Effective mass along ∇x from the ground state's density, in a body-centred cubic lattice with space group I23

In the infinite continuum, H = −∇² + (∇²√ρ)/√ρ has ground state √ρ, where

ρ = 1 − 0.25 C₁ + 0.06 C₂
C₁ = sin 2x sin y sin z + cyclic
C₂ = cos(3x + y) + cos(3x − y) + cyclic

For small k along ∇x the lowest band is φ|k|². Bound φ = m/m*, which is also a mean-field condensate's superfluid fraction at this density. “+ cyclic” adds the two images, under x → y → z → x, of all the terms before it in its sum.

Bounds are rounded outwards (lower ones down, upper ones up). Percentages come from the printed numbers.

For periodic u, the state √ρ exp(iκ(x + u)) has energy κ²J, where J = ⟨ρ|∇(x + u)|²⟩ is a mean over the cell. The best u is exact to order κ², so φ = min J. Subdividing the cell proves 0.32 ≤ ρ ≤ 1.37, so φ ≥ 0.32. By Cauchy–Schwarz, any conserved current also gives a lower bound. A uniform one gives φ ≥ 1/⟨1/ρ⟩ ≥ 0.95, and straight streamlines (Leggett) the mean of each line's harmonic mean, φ ≥ 0.96. At fixed x, ρ averages to 1, so no u(x) improves on φ ≤ 1.

Any u has a residual r = ∇·ρ∇(x + u), and correcting it would lower J by exactly ⟨r (−∇·ρ∇)⁻¹ r⟩. Replacing ρ there by its extremes puts the minimum between J − R/0.32 and J − R/1.37, where R = ⟨r (−∇²)⁻¹ r⟩. These 38 waves are needed, with −∇²f = tf:

wave | t | mean square
f₁ = cos 2x sin y sin z | 6 | 1/8
f₂ = cos x sin 2y sin z | 6 | 1/8
f₃ = cos x sin y sin 2z | 6 | 1/8
f₄ = sin 3x cos y | 10 | 1/4
f₅ = sin x cos 3z | 10 | 1/4
f₆ = sin x cos y | 2 | 1/4
f₇ = sin x cos z | 2 | 1/4
f₈ = sin x cos 2y cos z | 6 | 1/8
f₉ = sin x cos y cos 2z | 6 | 1/8
f₁₀ = sin 3x cos z | 10 | 1/4
f₁₁ = sin x cos 3y | 10 | 1/4
f₁₂ = cos 2x sin 2y sin 2z | 12 | 1/8
f₁₃ = sin 3x cos 2y cos z | 14 | 1/8
f₁₄ = cos 3x sin y sin 2z | 14 | 1/8
f₁₅ = sin 3x cos y cos 2z | 14 | 1/8
f₁₆ = cos 2x sin 3y sin z | 14 | 1/8
f₁₇ = sin 2x cos y cos 3z | 14 | 1/8
f₁₈ = sin x cos 3y cos 2z | 14 | 1/8
f₁₉ = sin x cos 2y cos 3z | 14 | 1/8
f₂₀ = sin 4x | 16 | 1/2
f₂₁ = cos 4x sin y sin z | 18 | 1/8
f₂₂ = sin 3x cos 3y | 18 | 1/4
f₂₃ = sin 3x cos 3z | 18 | 1/4
f₂₄ = cos x sin y sin 4z | 18 | 1/8
f₂₅ = sin 4x cos 2y | 20 | 1/4
f₂₆ = sin 4x cos 2z | 20 | 1/4
f₂₇ = sin 3x cos 3y cos 2z | 22 | 1/8
f₂₈ = sin 3x cos 2y cos 3z | 22 | 1/8
f₂₉ = cos 4x sin 2y sin 2z | 24 | 1/8
f₃₀ = sin 4x cos 2y cos 2z | 24 | 1/8
f₃₁ = cos 2x sin 4y sin 2z | 24 | 1/8
f₃₂ = cos 4x sin 3y sin z | 26 | 1/8
f₃₃ = sin 4x cos y cos 3z | 26 | 1/8
f₃₄ = sin 3x cos 4y cos z | 26 | 1/8
f₃₅ = cos 3x sin y sin 4z | 26 | 1/8
f₃₆ = cos 5x sin 2y sin z | 30 | 1/8
f₃₇ = sin 6x | 36 | 1/2
f₃₈ = sin 6x cos 2y | 40 | 1/4

∇x·∇C₁ = 2 f₁ + f₂ + f₃ and ∇x·∇C₂ = −6 f₄ − 2 f₅. So u = 0 has r = −0.5 f₁ − 0.25 f₂ − 0.25 f₃ − 0.36 f₄ − 0.12 f₅ and R = 0.5²×(1/8)/6 + 0.25²×(1/8)/6 + 0.25²×(1/8)/6 + 0.36²×(1/4)/10 + 0.12²×(1/4)/10 ≈ 0.01141, giving 0.964 ≤ φ ≤ 0.992. Next vary u in f₁ and f₄.

−∇·(C₁∇f₁) = (5/8) f₄ + (5/8) f₅ − (1/8) f₆ − (1/8) f₇ + (3/8) f₈ + (3/8) f₉ + (5/8) f₁₀ + (5/8) f₁₁ − (7/8) f₁₃ − (7/8) f₁₅ − (7/8) f₁₈ − (7/8) f₁₉ + f₂₀ − (9/8) f₂₂ − (9/8) f₂₃ − (5/4) f₂₅ − (5/4) f₂₆ + (11/8) f₂₇ + (11/8) f₂₈ + (3/2) f₃₀
−∇·(C₂∇f₁) = (1/2) f₂ − (1/2) f₃ − 2 f₁₂ − (5/2) f₁₄ + (7/2) f₂₄ + 5 f₃₁ + (11/2) f₃₅ + (13/2) f₃₆
−∇·(C₁∇f₄) = (5/4) f₁ + (5/4) f₂ + 2 f₁₂ + (9/4) f₁₆ − (11/4) f₂₁ − (7/2) f₂₉ − (15/4) f₃₂ − (17/4) f₃₆
−∇·(C₂∇f₄) = 7 f₁₃ + 7 f₁₇ + 13 f₃₃ + 13 f₃₄ + 9 f₃₇ + 10 f₃₈

With coefficients c₁ and c₄, J = 1 + 0.125 c₁ + 0.18 c₄ + 0.75 c₁² − 0.078125 c₁c₄ + 2.5 c₄². Near its minimum, u = −0.085 f₁ − 0.037 f₄ has J ≈ 0.99131 and
r = −0.0015625 f₁ − 0.2590125 f₂ − 0.25255 f₃ − 0.00328125 f₄ − 0.13328125 f₅ + 0.00265625 f₆ + 0.00265625 f₇ − 0.00796875 f₈ − 0.00796875 f₉ − 0.01328125 f₁₀ − 0.01328125 f₁₁ − 0.0287 f₁₂ + 0.03413375 f₁₃ − 0.01275 f₁₄ + 0.01859375 f₁₅ − 0.0208125 f₁₆ + 0.01554 f₁₇ + 0.01859375 f₁₈ + 0.01859375 f₁₉ − 0.02125 f₂₀ + 0.0254375 f₂₁ + 0.02390625 f₂₂ + 0.02390625 f₂₃ + 0.01785 f₂₄ + 0.0265625 f₂₅ + 0.0265625 f₂₆ − 0.02921875 f₂₇ − 0.02921875 f₂₈ + 0.032375 f₂₉ − 0.031875 f₃₀ + 0.0255 f₃₁ + 0.0346875 f₃₂ + 0.02886 f₃₃ + 0.02886 f₃₄ + 0.02805 f₃₅ + 0.0724625 f₃₆ + 0.01998 f₃₇ + 0.0222 f₃₈.
Then R ≈ 0.00335 (its largest parts being 42% from f₂, 40% from f₃ and 13% from f₅), so 0.9808 ≤ φ ≤ 0.9889. The best u has the symmetry of ∇x·∇ρ, and all such waves up to a cutoff give:

symmetrized waves in u | J ≤ | φ ≥ | φ ≤ | width/(1 − φ) | time
19 with t ≤ 10 | 0.98815 | 0.98730 | 0.98795 | 5.3% | 7 ms
43 with t ≤ 18 | 0.98802 | 0.98747 | 0.98789 | 3.4% | 2 ms
106 with t ≤ 34 | 0.987834 | 0.987762 | 0.987817 | 0.45% | 5 ms
238 with t ≤ 58 | 0.9878078 | 0.9878034 | 0.9878068 | 0.028% | 26 ms
368 with t ≤ 78 | 0.98780642 | 0.98780522 | 0.98780614 | 0.0075% | 19 ms

So 1.01234438 ≤ m*/m ≤ 1.01234533. Second order in ρ − 1 gives 1 − 0.01141, which is provably too high, by about 6.4% of 1 − φ.

Changing the modulation gives:

ρ | second order | certified φ
1 − 0.125 C₁ + 0.03 C₂ | 0.9971 | [0.9970, 0.9971]
1 + 0.125 C₁ − 0.03 C₂ | 0.9971 | [0.9971, 0.9972]
1 + 0.06 C₂ | 0.9964 | [0.9963, 0.9964]
1 − 0.25 C₁ | 0.9922 | [0.9920, 0.9921]